Delsarte–Yudin and Cohn–Woo three-point bounds for 39 axes on ℝP⁴ with the frame potential (1 − r²)⁵

N = 39 undirected axes in ℝ⁵ act as classical particles. Two at an angle θ have the distance r = sin θ. The energy E sums (1 − r²)⁵ over all 741 pairs, and E₀ is its minimum.

Bounds are rounded outwards (lower ones down, upper ones up). The percentages that pairs and triples leave or close come from the printed bounds, and shares of the slack are rounded so that they add up.

With t = cos²θ, a pair has f(t) = t⁵. The zonal polynomials of ℝP⁴ are P₁ = (5t − 1)/4, P₂ = (21t² − 14t + 1)/8, P₃ = (429t³ − 495t² + 135t − 5)/64, P₄ = (2431t⁴ − 4004t³ + 2002t² − 308t + 7)/128, … By the addition theorem, each structure factor S_k = 1 + (2/39) Σ_pairs P_k(t) is a sum of squares. For h = Σ c_k P_k,
E = 760.5 c₀ − 19.5 h(1) + Σ_pairs (f − h) + 19.5 Σ_(k≥1) c_k S_k,
so E₀ ≥ 760.5 c₀ − 19.5 h(1) if h ≤ f and c₁, c₂, … ≥ 0.

Where should h touch f? The uniform moments are ⟨t^j⟩ = 1/5, 3/35, 1/21, 1/33, … If S₁ to S_m vanished, a particle's 38 partners would have Σ t^j = 39⟨t^j⟩ − 1 = 34/5, 82/35, 6/7, 2/11, … up to j = m. Rule m, the Gauss or Radau quadrature for these sums, puts w partners at each root t of a polynomial. As f's derivatives are nonnegative, its Hermite interpolant there is an h ≤ f. Each has c_k ≥ 0, and proves E₀ ≥ 19.5 Σ w f. The last column is the rule's own 1 + Σ w P_(m+1)(t), which no real configuration can make negative. All entries are calculated from the unrounded t and w.
m | polynomial | t (w) | f(t) | lower bound | S_(m+1)
1 | 95t − 17 | 0.179 (38) | 0.0001835 | 0.13 | −3.0
2 | t(119t − 41) | 0 (18.26), 0.345 (19.74) | 0, 0.004855 | 1.868 | −0.33
3 | 126t² − 49t + 1 | 0.022 (20.7), 0.367 (17.3) | 4.712×10⁻⁹, 0.006683 | 2.254 | 2.5
At m = 4, the rule has a root outside (0, 1). Rule 3 has S₅ = 0.72, S₆ = 0.10, S₇ = 1.9, S₈ = 0.81, S₉ = 0.93, and nothing negative up to k = 16, so by duality those degrees add nothing.

For an explicit h of degree 3, round the nodes to 0.02, 0.02, 0.37, 0.37 (doubled where h is tangent). Calculated unrounded and shown to 6 decimals (or to one digit where that would give 0), f's divided differences are
order 0: 3×10⁻⁹, 3×10⁻⁹, 0.006934, 0.006934
order 1: 0.000001, 0.019813, 0.093708
order 2: 0.056605, 0.21113
order 3: 0.4415
h = 3×10⁻⁹ + 0.000001(t − 0.02) + 0.056605(t − 0.02)² + 0.4415(t − 0.02)²(t − 0.37)
= −0.000043 + 0.004447t − 0.12441t² + 0.4415t³
= 0.011207 + 0.097751 P₁ + 0.146672 P₂ + 0.065865 P₃.
Here f − h = (t − 0.02)²(t − 0.37)² f⁽⁴⁾(ξ)/24 ≥ 0, h(1) = 0.321495 and E₀ ≥ 2.25.

Could real particles follow rule 3? Call its shells A, B. The polynomials ℓ_a = Σ ℓ_ak P_k that are 1 on shell a and 0 on the others are 0.4839 − 2.3143 P₁, 0.5161 + 2.3143 P₁. Sums of their products would be uniform averages, so a pair in shell c, at t, would carry 39 Σ ℓ_ak ℓ_bk P_k(t)/n_k − ℓ_a(1)δ_bc − ℓ_b(1)δ_ac triangles with the other sides a and b, where n_k = 1, 14 counts harmonics. The table uses the unrounded t and ℓ.
ab on c | Gram determinant (best signs) | count
AA on A | 0.942 | 9.467
AB on A | 0.616 | 10.237
BB on A | 0.352 | 7.06
AA on B | 0.616 | 12.253
AB on B | 0.352 | 8.45
BB on B | 0.343 | 7.846
The counts aren't all integers.

For three distinct particles x, y, z let u = x·y, v = x·z, p = y·z − uv and q = (1 − u²)(1 − v²). The zonal polynomials of the azimuths about x become Q₀ = 1, Q₁ = p, Q₂ = (4p² − q)/3, Q₃ = 2p³ − pq, Q₄ = (16p⁴ − 12p²q + q²)/5, Q₅ = (16p⁵ − 16p³q + 3pq²)/3, … Averaged over triples, for i, j of the parity of k, M_k[i, j] = 37⟨u^i v^j Q_k⟩ + ⟨u^(i+j) (1 − u²)^k⟩ is positive semidefinite, by the same addition theorem, and the Gram determinant requires q ≥ p². A semidefinite program adds this up to total degree D, and interval arithmetic verifies its bound (D = 24 lost precision and is left out).
D | moments | nearest shells t (w) with w > 0.06, uncertified | lower bound | seconds
12 | 33 | 0.02 (20.7), 0.37 (17.3) | no gain | 0.5
16 | 63 | 0.02 (20.8), 0.37 (17.2) | 2.262 | 0.7
20 | 107 | 0.001 (8.5), 0.04 (12.6), 0.37 (17) | 2.288 | 6.6

The best of 1000 numerical descents has, numerically, 8 kinds of site, with t from 0 to 0.502. Its verified energy gives 2.288 ≤ E₀ ≤ 2.500. Pairs alone leave 9.8% of the upper bound. Triples close 0% of that at D = 12, 3.3% at D = 16 and 13.8% at D = 20, leaving 8.5%.

At D = 20 the gain over pairs (uncertified) falls to 78% without M₁, 68% without M₂, 70% without M₃ and 82% without M₄. It stays above 95% without any one of q ≥ p², M₀ and M₅. These tests don't cover the other constraints. S₁ to S₅ are 0, 0, 0.0027, 2.6, 0.61 in the relaxed optimum (where 0 means under 10⁻⁴) and 0.0014, 0.0090, 0.065, 2.5, 0.54 in the trial. On the trial, the certificate's slack comes from M₂ (24%), penalized triangles (21%), M₄ (20%), M₃ (15%) and smaller terms (20%).